Sum-rule bounds on the π polarizability of NH₂CHCHCHS

C₃H₅NS is the planar all-trans zigzag NH₂–CH–CH–CH–S, numbered 1 to 5 in that order. Its chain bonds lie in the yz plane at ±30° to +y, with the even atoms towards +z, and all its angles are 120°. It has N1–C2 = 1.36, C2–C3 = 1.38, C3–C4 = 1.43, C4–S5 = 1.66, N–H = 1.01 and C–H = 1.09 Å. Ĥ is the Coulomb Hamiltonian of 6 π electrons (40 more are frozen) in 5 orbitals: π₁² π₂² π₃² of Hartree–Fock (RHF) in cc-pVDZ, and the 2 virtual π combinations closest to the STO-3G space. Its rounded integrals define a finite-basis problem, not the continuum one. Energies are in Eh, with totals counted from E(RHF) = −568.471 Eh. The Fock levels are π₁ −0.539 (57% on N1), π₂ −0.418 (34% on C4), π₃ −0.289 (45% on S5), π₄ 0.146 (38% on C4) and π₅ 0.341 (40% on C3). Percentages are uncertified weights of orbitals on atoms and, below, of vectors in excitations i → a of the RHF determinant (only the largest are listed).

ψ is the lowest of 50 ¹A′ states (in Cs). An excited state n, at ω above it, has strength s = |⟨n|Y|ψ⟩|², where Y sums the electrons' coordinates. Bound α_yy = 2Σs/ω, and likewise α_zz, in atomic units, from the sums m_k = Σsωᵏ, which are expectation values in ψ, and a sharp floor under ω. Bounds are rounded outwards. Widths are taken from the printed bounds; other table entries, intermediate steps and diagnostics use unrounded values.

Y takes ψ into 49 excited ¹A′ states, as 88% π₃ → π₄. The lowest (84% π₃ → π₄) has ω ≥ Δ = 0.240. Both ψ and Δ come from an untimed diagonalization, and are then verified. The sums are m₀ = 8.32560, m₁ = 2.13239, m₂ = 0.591929 and m₃ = 0.194818. Putting every ω at Δ gives Unsöld's α_yy ≤ 2m₀/Δ = 16.651/0.240 ≈ 69.4. The mean is a₁ = m₁/m₀ = 0.25613, so by convexity α_yy ≥ 16.651/0.25613 ≈ 65.0. With the variance b₁² = m₂/m₀ − a₁² ≈ 0.005497, the worst case is a 2×2 matrix with elements a₁, b₁ and a* that has one level at Δ. That needs a* = 0.240 + 0.005497/(0.25613 − 0.240) ≈ 0.581, so α_yy ≤ 16.651/(0.25613 − 0.005497/0.5809) ≈ 67.6. From m₃ the true element is a₂ ≈ 0.6880, and 16.651/(0.25613 − 0.005497/0.6880) ≈ 67.10 is a lower bound again. In general the sums through m_2k fix k Lanczos steps, and α_yy = 2m₀/(a₁ − b₁²/(a₂ − b₂²/…)). As the derivatives of 1/ω alternate in sign, this is too low when cut off after a_k (Gauss), and too high when closed by the a* that puts a pole at Δ (Radau):
k | a_k | b_k | a* | α_yy ≥ | ≤ | width/middle
1 | 0.2561 | 0.07414 | 0.5809 | 65.0 | 67.6 | 3.9%
2 | 0.6880 | 0.2322 | 0.7438 | 67.10 | 67.37 | 0.40%
3 | 0.9843 | 0.3355 | 0.7081 | 67.293 | 67.334 | 0.061%
4 | 1.154 | 0.3629 | 0.5353 | 67.3158 | 67.3230 | 0.011%

The 4 steps take 0.3 ms. At k = 2, Gauss puts the rounded strengths 8.100 at 0.244 and 0.226 at 0.700, and Radau 7.874 at 0.240, 0.410 at 0.495 and 0.042 at 0.953. The uncertified spectrum's main lines are 7.91 at 0.241 (84% π₃ → π₄), 0.155 at 0.483 (52% π₂ → π₅) and 0.0997 at 0.532 (42% π₃² → π₄²). Radau's pole at Δ gives 97% of its bound, and the real level 98% of α_yy. The upper side has 16% of the unrounded slack. The oscillator strengths sum to 2m₁ = 4.26, against 6 active electrons.

Z takes ψ into 49 excited ¹A′ states, as 27% π₁ → π₅, 23% π₂ → π₅ and 21% π₂ → π₄. The lowest (84% π₃ → π₄) has ω ≥ Δ = 0.240. Here m₀ = 1.422, so α_zz ≤ 2.844/0.240 ≈ 11.9, and then:
k | a_k | b_k | a* | α_zz ≥ | ≤ | width/middle
1 | 0.4738 | 0.1488 | 0.3348 | 6.00 | 6.98 | 15%
2 | 0.5354 | 0.2671 | 0.5955 | 6.57 | 6.77 | 3.0%
3 | 0.8902 | 0.3763 | 0.7205 | 6.689 | 6.731 | 0.63%
4 | 1.048 | 0.4085 | 0.7490 | 6.7147 | 6.7235 | 0.13%

By each table's last row, the difference α_yy − α_zz lies in [60.5923, 60.6083], and its sign is settled at k = 1. At a frequency ν < 0.240, 2/ω becomes 1/(ω − ν) + 1/(ω + ν). At k = 4, the ν² coefficient of α_yy lies in [1140.8, 1142.3], and α_yy(ν) in:
ν | k = 1 | k = 2 | k = 4
0.072 | [70.5, 74.1] | [73.46, 73.89] | [73.808, 73.826]
0.14 | [92.7, 101.8] | [99.8, 101.4] | [101.04, 101.16]
0.22 | [247, 417] | [359, 413] | [399, 410]

Changing C3–C4 from 1.43 Å, with new orbitals:
C3–C4 | Δ | m₀ | a₁ | b₁ | α_yy at k = 1 | at k = 4
1.30 Å | 0.225 | 9.211 | 0.2399 | 0.0707 | [76.7, 79.8] | [79.318, 79.340]
1.60 Å | 0.256 | 7.117 | 0.2841 | 0.0815 | [50.0, 52.6] | [52.3136, 52.3221]
1.70 Å | 0.266 | 6.504 | 0.3016 | 0.0833 | [43.1, 45.4] | [45.1162, 45.1233]

So α_yy falls at each step from 1.30 Å to 1.70 Å.